Ising model on the strained kagome lattice, with J₁, J₂, J₃, W and h

The infinite strained kagome lattice has sites (1,−1), (1,1) of type A and (2,0) of type B, repeated with periods (4,0) and (2,2), with metric R² = x² + 4y². Each site has a spin σ = ±1, and H = Σ J σᵢσⱼ + Σ W σᵢσⱼσₖ − Σ h σᵢ, counting each pair once, with couplings labelled by symmetry class. W acts on every image of the triangle (2,0), (−1,1), (1,1) (4/3 per site).

class | R² | example | pairs per site
1 | 4 | (−1,1) to (1,1), A–A | 2/3
2 | 5 | (1,1) to (2,0), A–B | 4/3
3 | 13 | (1,1) to (−2,0), A–B | 4/3

Bound the ground-state energy per site, E₀, for (J₁, J₂, J₃, W, h) = (3, −3, 2, −1, 1), (5, −3, 2, 1, 1) and (6, 1, −2, −1, 2).

With spatial averages M = ⟨σ⟩, C = ⟨σᵢσⱼ⟩ and T = ⟨σᵢσⱼσₖ⟩, the energy per site is E = (2/3)J₁C₁ + (4/3)J₂C₂ + (4/3)J₃C₃ + (4/3)WT − (2/3)hM_A − (1/3)hM_B. An inequality that holds in every state of a small cluster can be averaged over all the cluster's symmetry images. That makes it a linear constraint on these moments in any configuration, periodic or not. Below, a, b, c, … are the values on a cluster's sites, in order, and brackets give the classes of their pairs. Each step adds a constraint that the last optimum violates, and minimizes E again. The steps were picked from a wider search, with the final certificate known.

For (3, −3, 2, −1, 1), E = −(2/3)M_A − (1/3)M_B + 2C₁ − 4C₂ + (8/3)C₃ − (4/3)T. Term by term, E ≥ −11 at the moments (M_A, M_B, C₁, C₂, C₃, T) = (1, 1, −1, 1, −1, 1).
On the pair a (−1,1), b (1,1) [types AA; in class 1], L₁ = ⟨(1−a)(1−b)⟩ = 1 − 2M_A + C₁ ≥ 0. It was −2 at the last optimum; now linear programming gives E ≥ −31/3 at (0, 1, −1, 1, −1, 1).
On (2,0), (1,1) [types BA; in class 2], L₂ = ⟨(1−a)(1+b)⟩ = 1 + M_A − M_B − C₂ ≥ 0. It was −1; now E ≥ −10 at (0, 0, −1, 1, −1, 1).
On the triangle a (−1,1), b (1,1), c (0,2) [types AAB; ab in class 1; ac, bc in 2], ⟨(a+b−c)²⟩ = 3 + 2C₁ − 4C₂ ≥ 1, as the sum is odd, so L₃ = 1 + C₁ − 2C₂ ≥ 0. It was −2; now E ≥ −7 at (1, 1, 1, 1, −1, 1).
On (−2,0), (1,1) [types BA; in class 3], L₄ = ⟨(1−a)(1−b)⟩ = 1 − M_A − M_B + C₃ ≥ 0. It was −2; now E ≥ −19/3 at (1, −1, 1, 1, −1, 1).
On the sites of L₂, L₅ = ⟨(1+a)(1−b)⟩ = 1 − M_A + M_B − C₂ ≥ 0. It was −2; now E ≥ −55/9 at (1/3, −1/3, −1/3, 1/3, −1, 1).
On (2,0), (−1,1), (1,1) [types BAA; bc in 1; ac in 2; ab in 3; abc in T], L₆ = ⟨(1+a)(1+b)(1−c)⟩ = 1 + M_B − C₁ − C₂ + C₃ − T ≥ 0. It was −4/3; now E ≥ −6 at (0, 0, −1, 0, −1, 1).
On the sites of L₆, L₇ = ⟨(1−a)(1−b)(1−c)⟩ = 1 − 2M_A − M_B + C₁ + C₂ + C₃ − T ≥ 0. It was −2; now E ≥ −16/3 at (−1, 0, −1, 0, −1, 1).
On the sites of L₄, L₈ = ⟨(1+a)(1+b)⟩ = 1 + M_A + M_B + C₃ ≥ 0. It was −1; now E ≥ −5 at (−1/3, 1/3, −1/3, 1/3, −1, 1/3).
The certificate is E + 5 = (1/2)L₂ + (11/6)L₃ + (7/12)L₆ + (3/4)L₇ + (1/3)L₈ + (1 + C₃), in which no term is negative. From above, a search of periodic cells suggests σ = +1 only where x ≡ 0, 1, 2 mod 6 (9-site cell). Per cell 4 of 6, 4 of 12 and 12 of 12 pairs are antiparallel, which matches the optimum, so E₀ = −5.
Relative to the ordering energy (a uniformly random configuration’s energy minus this one’s), 5, the gap went 120%, 107%, 100%, 40%, 27%, 22%, 20%, 6.7%, 0, and dropping one constraint reopens it to 13% (L₂), 73% (L₃), 21% (L₆), 20% (L₇) or 6.7% (L₈). For general couplings the multipliers are (−4W − h)/6 on L₂, (4J₁ − 8J₂ + 4W + h)/18 on L₃, (h − 8J₁ − 8J₂ − 20W)/36 on L₆, (8J₁ + 8J₂ − 28W − h)/36 on L₇, (4J₁ + 4J₂ − 8W − 5h)/9 on L₈ and (12J₃ + 20W + 5h − 4J₁ − 4J₂)/9 on (1 + C₃). Varying J₃ alone, the proof holds for J₃ ≥ 5/4.

For (5, −3, 2, 1, 1), E = −(2/3)M_A − (1/3)M_B + (10/3)C₁ − 4C₂ + (8/3)C₃ + (4/3)T. With L₁ to L₈, E ≥ −22/3 at (0, 0, −1, 0, −1, −1).
On (2,0), (−1,1), (1,1) [types BAA; bc in 1; ac in 2; ab in 3], (a+b+c)² ≥ 1 gives L₉ = 1 + C₁ + C₂ + C₃ ≥ 0. It was −1; now E ≥ −59/9 at (1/3, −1/3, −1/3, 1/3, −1, −1).
On the sites of L₆, L₁₀ = ⟨(1−a)(1−b)(1+c)⟩ = 1 − M_B − C₁ − C₂ + C₃ + T ≥ 0. It was −2/3; now E ≥ −6 at (1/4, −1/2, −1/2, 1/4, −3/4, −1).
On the sites of L₆, L₁₁ = ⟨(1+a)(1−b)(1−c)⟩ = 1 − 2M_A + M_B + C₁ − C₂ − C₃ + T ≥ 0. It was −1; now E ≥ −17/3 at (1/3, −1/3, −1/3, 1/3, −1, −1/3).
The certificate is E + 17/3 = (13/6)L₃ + (1/6)L₅ + (1/6)L₈ + (11/6)L₉ + L₁₀ + (1/3)L₁₁. Take σ = −1 only where x ≡ 0, 1, 2 mod 6 (9-site cell). Per cell 4 of 6, 4 of 12 and 12 of 12 pairs are antiparallel, which matches the optimum, so E₀ = −17/3.
Relative to the ordering energy, 17/3, the gap went 29%, 16%, 5.9%, 0, and dropping one constraint reopens it to 76% (L₃), 3.9% (L₈), 29% (L₉), 14% (L₁₀) or 5.9% (L₁₁). Dropping just L₅ costs nothing. For general couplings the multipliers are (4J₁ − 8J₂ − 4W − h)/18 on L₃, (12J₃ + 7h − 4J₁ − 4J₂ − 20W)/18 on L₅, (4W − 3h)/6 on L₈, (4J₁ + 4J₂ + 12J₃ − 4W + 5h)/18 on L₉, (3J₃ + 4W + h − J₁ − J₂)/9 on L₁₀ and (J₁ + J₂ − 3J₃ + 8W − h)/9 on L₁₁. Varying W alone, the proof holds for 3/4 ≤ W ≤ 23/20.

For (6, 1, −2, −1, 2), E = −(4/3)M_A − (2/3)M_B + 4C₁ + (4/3)C₂ − (8/3)C₃ − (4/3)T. With L₁ to L₁₁, E ≥ −26/3 at (0, −1, −1, −1, 1, 1).
On the sites of L₃, (a+b+c)² ≥ 1 gives L₁₂ = 1 + C₁ + 2C₂ ≥ 0. It was −2; now E ≥ −8 at (0, 0, −1, 0, 1, 1).
On the sites of L₉, (b+c−a)² ≥ 1 gives L₁₃ = 1 + C₁ − C₂ − C₃ ≥ 0. It was −1; now E ≥ −6 at (1/3, −1/3, −1/3, −1/3, 1, 1).
On the sites of L₆, L₁₄ = ⟨(1+a)(1−b)(1+c)⟩ = 1 + M_B − C₁ + C₂ − C₃ − T ≥ 0. It was −4/3, but (−1/3, 1, −1/3, −1/3, 1, 1) still reaches −6.
On the sites of L₄, L₁₅ = ⟨(1−a)(1+b)⟩ = 1 + M_A − M_B − C₃ ≥ 0. It was −4/3; now E ≥ −50/9 at (1/3, 1/3, −1/3, −1/3, 1, 1/3).
The certificate is E + 50/9 = (1/9)L₁ + (7/9)L₇ + (11/9)L₁₂ + (22/9)L₁₃ + (5/9)L₁₄ + (4/9)L₁₅. Take σ = −1 only where x ≡ 0 mod 3 (9-site cell). Per cell 4 of 6, 8 of 12 and 0 of 12 pairs are antiparallel, which matches the optimum, so E₀ = −50/9.
Relative to the ordering energy, 50/9, the gap went 56%, 44%, 8.0%, 8.0%, 0, and dropping one constraint reopens it to 14% (L₇), 44% (L₁₂), 44% (L₁₃), 8.0% (L₁₄) or 8.0% (L₁₅). Dropping just L₁ costs nothing. As M_A = 1/3 − (2/3)L₁ + (1/12)L₇ + (1/6)L₁₂ + (1/3)L₁₃ − (1/12)L₁₄ − (1/6)L₁₅, any configuration within ε of E₀ has 1/3 − 6ε ≤ M_A ≤ 1/3 + (3/22)ε.

The searches whose results were kept took 0.3 s.